Quenched free energy of a disordered monomer–dimer gas on a ladder

Dimers cover bonds of an infinite two-leg ladder without sharing sites. A step adds a rung, with weight u for a dimer on it, and x for each dimer from it to the next rung. Steps are independently of type A with (x, u) = (1, 1) or B with (x, u) = (6, 6), equally likely. Bound γ = lim ⟨ln Z⟩/N = −βf per step.

Bounds are rounded outwards (lower ones down, upper ones up), as are the least and greatest ratios below. Gaps come from the printed numbers.

The state is the number of dimers that reach forward, 0, 1 or 2. From the old state (row) to the new (column), the transfer matrices are A = [2 2 1; 1 1 0; 1 0 0] and B = [7 12 36; 1 6 0; 1 0 0].

By Jensen, averaging Z itself bounds γ from above: (1/2)A + (1/2)B = [9 14 37; 2 7 0; 2 0 0]/2 has the characteristic polynomial 4λ³ − 32λ² − 39λ + 259 and top eigenvalue 8.2286, so γ ≤ 2.1077. Multiplying each type's matrix by some c > 0 only adds ⟨ln c⟩ to γ, but can improve this annealed bound (Morita). Annealing shifts the types' frequencies to 0.252 and 0.748, and c = (4, 1) counters that. It gives [15 20 40; 5 10 0; 5 0 0]/2, with eigenvalue (35 + 5√17)/4 ≈ 13.9039, and subtracting (1/2) ln 4 leaves γ ≤ 1.9391. Such weights on runs of 2, 3 and 4 steps give 1.93002, 1.929564 and 1.9295358. From below, ln Z is convex in the entries' logarithms, so each entry may be replaced by its geometric mean: [3.74166 4.89898 6; 1 2.44949 0; 1 0 0] has eigenvalue 6.0786, and γ ≥ 1.8047.

End the product of matrices with the column e = (4, 2, 1), which doesn't change γ. A step M after the k steps W multiplies Z by a weighted mean of the ratios of WMe's components to We's, whatever came earlier. So the mean logarithms of the least and greatest ratio bound γ.
k = 0: Ae = (13, 6, 4): 3 to 4; Be = (88, 16, 4): 4 to 22. So (1/2) ln 3 + (1/2) ln 4 ≤ γ ≤ (1/2) ln 4 + (1/2) ln 22, or 1.242 ≤ γ ≤ 2.239.
k = 1: AAe = (42, 19, 13): 19/6 to 13/4; ABe = (212, 104, 88): 212/13 to 22; BAe = (307, 49, 13): 49/16 to 307/88; BBe = (952, 184, 88): 119/11 to 22. So (1/4) ln(19/6) + (1/4) ln(212/13) + (1/4) ln(49/16) + (1/4) ln(119/11) ≤ γ ≤ (1/4) ln(13/4) + (1/2) ln 22 + (1/4) ln(307/88), or 1.861 ≤ γ ≤ 2.153.
k = 2: AAAe = (135, 61, 42): 61/19 to 42/13; AABe = (720, 316, 212): 212/13 to 120/7; ABAe = (725, 356, 307): 725/212 to 307/88; ABBe = (2360, 1136, 952): 119/11 to 590/53; BAAe = (990, 156, 42): 156/49 to 42/13; BABe = (5900, 836, 212): 212/13 to 19.219; BBAe = (3205, 601, 307): 601/184 to 307/88; BBBe = (12040, 2056, 952): 119/11 to 215/17. The unrounded ratios give 1.885 ≤ γ ≤ 1.949.
k = 3: AAAAe = (434, 196, 135): 196/61 to 434/135; AAABe = (2284, 1036, 720): 16.918 to 120/7; AABAe = (2469, 1081, 725): 725/212 to 823/240; AABBe = (7944, 3496, 2360): 331/30 to 590/53; ABAAe = (2334, 1146, 990): 573/178 to 990/307; ABABe = (13684, 6736, 5900): 18.874 to 19.219; ABBAe = (7919, 3806, 3205): 3.350 to 3.367; ABBBe = (29144, 14096, 12040): 12.349 to 215/17; BAAAe = (3189, 501, 135): 167/52 to 3.222; BAABe = (16464, 2616, 720): 16.630 to 120/7; BABAe = (20399, 2861, 725): 725/212 to 3.458; BABBe = (64424, 9176, 2360): 10.919 to 590/53; BBAAe = (10314, 1926, 990): 3.204 to 990/307; BBABe = (58964, 10916, 5900): 18.163 to 19.219; BBBAe = (40699, 6811, 3205): 3.312 to 3.381; BBBBe = (143224, 24376, 12040): 11.856 to 215/17. The unrounded ratios give 1.924 ≤ γ ≤ 1.943.

Gaps are relative to the plain annealed bound's excess over the last row's midpoint, 0.178.
k | sequences | γ ≥ | γ ≤ | gap | time
3 | 16 | 1.924 | 1.943 | 11% | <0.01 s
4 | 32 | 1.9267 | 1.9308 | 2.3% | <0.01 s
5 | 64 | 1.9291 | 1.9303 | 0.67% | <0.01 s
6 | 128 | 1.92935 | 1.92962 | 0.15% | <0.01 s
7 | 256 | 1.929504 | 1.929579 | 0.042% | <0.01 s
8 | 512 | 1.929521 | 1.929540 | 0.011% | <0.01 s
10 | 2,048 | 1.9295332 | 1.9295345 | 0.00073% | 0.01 s
12 | 8,192 | 1.929533955 | 1.929534041 | 4.8×10⁻⁵% | 0.05 s

The periodic chain AB = [17 36 72; 8 18 36; 7 12 36] grows at 2.0937 per step, above γ. Long pure stretches, with eigenvalues 3.2143 and 12, give 1.8263, below γ.